Three lower bounds compared for a three-term power-law potential in three dimensions

(a) A particle in three dimensions has H = −∇² + V with V = 4r² − 4r − 4/r (ħ²/2m = 1). E₀ is its lowest energy. Bound E₀ by a solvable potential, by a factorization and by Temple's inequality.
(b) As in (a), with V = 4r² − 4r − 6/r.

Bounds are rounded outwards (lower ones down, upper ones up). Gaps, percentages and ratios of misses come from the rounded numbers as printed.

(a) The ground state has no node, so work among radial states. Here ∇²ψ = ψ″ + 2ψ′/r, with weight r².

The Coulomb potential V₀ = −4/r has levels eₙ = −4/(n + 1)². Since
  V − V₀ + 1 = 4r² − 4r + 1 = 4(r − 1/2)² ≥ 0
min–max gives E₀ ≥ −4 − 1 = −5.

For real W(r), integrating ‖ψ′ + Wψ‖² by parts gives H = A†A + U, with A = d/dr + W and U = V + div W − W², where div W = W′ + 2W/r (it is enough to treat ψ that vanish near r = 0). As A†A ≥ 0, E₀ ≥ inf U, and a number lies under U if the difference can be written with no negative term. With W = kr + b + a/r, U = (4 − k²)r² − (2bk + 4)r − 2ak − b² + 3k + (−2ab + 2b − 4)/r + (a − a²)/r², and inf U is largest near a = 0.0371, b = 1.75 and k = 0.657. For W = 2r/3 + 7/4 + 1/(24r),
  div W = 2 + 7/(2r) + 1/(24r²) and W² = 4r²/9 + 7r/3 + 449/144 + 7/(48r) + 1/(576r²)
  U = 32r²/9 − 19r/3 − 161/144 − 31/(48r) + 23/(576r²)
  r²(U + 14/3) = 32r⁴/9 − 19r³/3 + 511r²/144 − 31r/48 + 23/576 = (32/9)(r² − 57r/64 + 1/10)² + (11/640)(r − 4/11)² + 37/17600 ≥ 0
so E₀ ≥ −14/3 > −4.667.

Let E₁ be the next level in this sector. The Coulomb potential V₀ = −8/r has levels eₙ = −16/(n + 1)². Since
  r(V − V₀ − 4) = 4r³ − 4r² − 4r + 4 = (r − 1)²(4r + 4) ≥ 0
min–max gives E₁ ≥ −4 + 4 = 0. If E₁ ≥ ρ, then (H − E₀)(H − ρ) ≥ 0, so a state of mean energy η < ρ and variance σ² gives Temple's bounds η − σ²/(ρ − η) ≤ E₀ ≤ η.

For ψ = (1 + r)φ with φ = e^(−3r), (H + 4)ψ = (4r³ − 9r + 3)φ. Averaging over the normalized φ², ⟨rⁿ⁺¹⟩/⟨rⁿ⟩ = (n + 3)/6, so ⟨r⟩ = 1/2, ⟨r²⟩ = 1/3, ⟨r³⟩ = 5/18, ⟨r⁴⟩ = 5/18 and ⟨r⁶⟩ = 35/81. Then
  ‖ψ‖² = ⟨r² + 2r + 1⟩ = 1/3 + 1 + 1 = 7/3
  (ψ, (H + 4)ψ) = ⟨4r⁴ + 4r³ − 9r² − 6r + 3⟩ = 10/9 + 10/9 − 3 − 3 + 3 = −7/9
  ‖(H + 4)ψ‖² = ⟨16r⁶ − 72r⁴ + 24r³ + 81r² − 54r + 9⟩ = 560/81 − 20 + 20/3 + 27 − 27 + 9 = 209/81
so η = −4 + (−7/9)/(7/3) = −13/3 and σ² = (209/81)/(7/3) − (1/3)² = 188/189. Thus E₀ ≥ −13/3 − (188/189)/(13/3) = −3737/819 > −4.563.

So −4.563 ≤ E₀ ≤ −4.333, a gap of 4.4% of the kinetic energy (5.25). Numerically (uncertified) E₀ ≈ −4.3868. On the same scale the lower bounds −5.000, −4.667 and −4.563 miss it by 12%, 5.3% and 3.4%, and the upper by 1.0%. Here Temple's inequality comes 0.2802/0.1762 ≈ 1.6 times closer than the factorization.

(b) The Coulomb potential V₀ = −6/r has levels eₙ = −9/(n + 1)². Since
  V − V₀ + 1 = 4r² − 4r + 1 = 4(r − 1/2)² ≥ 0
min–max gives E₀ ≥ −9 − 1 = −10.

With W = kr + b + a/r, U = (4 − k²)r² − (2bk + 4)r − 2ak − b² + 3k + (−2ab + 2b − 6)/r + (a − a²)/r², and inf U is largest near a = 0.0118, b = 2.89 and k = 0.210. For W = r/5 + 29/10 + 1/(100r),
  div W = 3/5 + 29/(5r) + 1/(100r²) and W² = r²/25 + 29r/25 + 4207/500 + 29/(500r) + 1/(10000r²)
  U = 99r²/25 − 129r/25 − 3907/500 − 129/(500r) + 99/(10000r²)
  r²(U + 99/10) = 99r⁴/25 − 129r³/25 + 1043r²/500 − 129r/500 + 99/10000 = (99/25)(r² − 43r/66 + 1/20)² + r²/110 ≥ 0
so E₀ ≥ −99/10 = −9.9.

The Coulomb potential V₀ = −8/r has levels eₙ = −16/(n + 1)². Since
  r(V − V₀ − 7/4) = 4r³ − 4r² − 7r/4 + 2 = 4r(r − 3/4)² + 2(r − 1)² ≥ 0
min–max gives E₁ ≥ −4 + 7/4 = −9/4.

For ψ = φ = e^(−3r), (H + 9)ψ = (4r² − 4r)φ. Averaging over the normalized φ², ⟨rⁿ⁺¹⟩/⟨rⁿ⟩ = (n + 3)/6, so ⟨r⟩ = 1/2, ⟨r²⟩ = 1/3, ⟨r³⟩ = 5/18 and ⟨r⁴⟩ = 5/18. Then
  (ψ, (H + 9)ψ) = ⟨4r² − 4r⟩ = 4/3 − 2 = −2/3
  ‖(H + 9)ψ‖² = ⟨16r⁴ − 32r³ + 16r²⟩ = 40/9 − 80/9 + 16/3 = 8/9
so η = −9 − 2/3 = −29/3 and σ² = 8/9 − (2/3)² = 4/9. Thus E₀ ≥ −29/3 − (4/9)/(−9/4 + 29/3) = −2597/267 > −9.727.

So −9.727 ≤ E₀ ≤ −9.666, a gap of 0.65% of the kinetic energy (9.44). Numerically (uncertified) E₀ ≈ −9.7012. On the same scale the lower bounds −10.000, −9.900 and −9.727 miss it by 3.2%, 2.1% and 0.27%, and the upper by 0.37%. Here Temple's inequality comes 0.1988/0.0258 ≈ 7.7 times closer than the factorization.